Three spinless fermions on a ring with a barrier

Three spinless fermions (ħ = m = 1) move in the continuum on a ring of circumference 6, with −3 ≤ x ≤ 3, in the potential v(x) = 2χ[−0.25, 0.25], where χ is 1 on its interval and 0 elsewhere. They have the softened dipolar repulsion w(r) = 1/(r² + 0.5625)^(3/2) along the chord r = (6/π)|sin(πΔx/6)|. E is the lowest level without flux. What does a flux Φ of half a quantum do?

Bounds, including those on w and one-particle levels, are rounded outwards (lower ones down, upper ones up). Tabulated gaps come from the printed numbers.

The lowest one-particle levels are:
Φ | orbital | free wavenumber | energy to first order in v | certified at least
0 | 1 | 0 | 0 + 0.167 | 0.085
0 | 2, 3 | ±(1/3)π | 0.548 + 0.167 ± 0.159 | 0.555, 0.832
0 | 4, 5 | ±(2/3)π | 2.193 + 0.167 ± 0.138 | 2.219, 2.514
0 | 6, 7 | ±π | 4.935 + 0.167 ± 0.106 | 4.991, 5.235
½ | 1, 2 | ±(1/6)π | 0.137 + 0.167 ± 0.165 | 0.138, 0.353
½ | 3, 4 | ±(1/2)π | 1.234 + 0.167 ± 0.150 | 1.249, 1.547
Dropping w gives E ≥ 0.085 + 0.555 + 0.832 = 1.472, and w ≥ w(6/π) ≥ 0.115 for each of three pairs raises that to 1.817.

A preliminary trial state gives E ≤ 2.3. Bazley's inequality w ≥ P[P(w + c)⁻¹P]⁻¹P − c holds for any projection P and shift c > 0. If P keeps the orbital products with energy under the cutoff 2.3 + 3c, all others stay at or above 2.3, and a finite matrix gives the bound. Projected singly, the pairs in the orbitals (1,2,3), even or odd under exchange, would trade means for harmonic means:
pair | number | ⟨w⟩ | 1/⟨1/(w + 0.2)⟩ − 0.2
(1,2) odd | 1 | 0.634 − 0.412 ≈ 0.222 | 0.178
(1,3) odd | 1 | 0.582 − 0.332 ≈ 0.250 | 0.193
(2,3) odd | 1 | 0.545 − 0.169 ≈ 0.376 | 0.275
First order is about 1.472 + 0.222 + 0.250 + 0.376 ≈ 2.320. The cutoff 2.9 keeps two states and gives 2.128. The best trial state's main configurations in the first eight orbitals have these uncertified weights.
orbitals | energy | in that matrix's lowest state | in the best trial state
(1,2,3) | 0.085 + 0.555 + 0.832 = 1.472 | 1.0000 | 0.9924
(1,4,5) | 0.085 + 2.219 + 2.514 = 4.818 | left out | 0.0045
(1,3,4) | 0.085 + 0.832 + 2.219 = 3.136 | left out | 0.0018
(2,4,6) | 0.555 + 2.219 + 4.991 = 7.765 | left out | 0.0002
all others | – | under 0.0005 | 0.0011

Rayleigh–Ritz gives upper bounds, and gaps are relative to w's effect, 0.821.
c | cutoff | states | lower | upper | gap | time
0.2 | 2.9 | 2 | 2.12 | 2.33 | 26% | 20 ms
0.5 | 3.8 | 6 | 2.19 | 2.32 | 16% | 20 ms
1.5 | 6.8 | 16 | 2.276 | 2.300 | 2.9% | 30 ms
3 | 11.3 | 40 | 2.2899 | 2.2935 | 0.44% | 30 ms
7 | 23.3 | 147 | 2.29226 | 2.29267 | 0.050% | 50 ms
15 | 47.3 | 456 | 2.292494 | 2.292569 | 0.0091% | 0.12 s
30 | 92.3 | 1327 | 2.292501 | 2.292566 | 0.0079% | 1.0 s
So 2.292501 ≤ E ≤ 2.292566. Even without w, the enclosures of the orbital energies would leave a gap of 6.2×10⁻⁵. The trial state has ⟨Σw⟩ ≈ 0.793 and largest natural occupations 0.999, 0.995, 0.995, 0.005.

The same method encloses the other state.
state | bound without w | main orbitals and weight | lower | upper | minus E
lowest level at Φ = ½ | 1.740 | (1,2,3), 99% | 2.550972 | 2.551014 | [0.258406, 0.258513]
The flux raises the ground state by between 0.258406 and 0.258513.

Other repulsions give:
w | ground state at Φ = 0 | at Φ = ½ | shift
0.1/(r² + 0.5625)^(3/2) | [1.55769, 1.55776] | [1.82502, 1.82507] | [0.26726, 0.26738]
0.25/(r² + 0.5625)^(3/2) | [1.68334, 1.68341] | [1.94917, 1.94922] | [0.26576, 0.26588]
0.5/(r² + 0.5625)^(3/2) | [1.88975, 1.88983] | [2.15308, 2.15313] | [0.26325, 0.26338]
1.5/(r² + 0.5625)^(3/2) | [2.68365, 2.68374] | [2.93757, 2.93763] | [0.25383, 0.25398]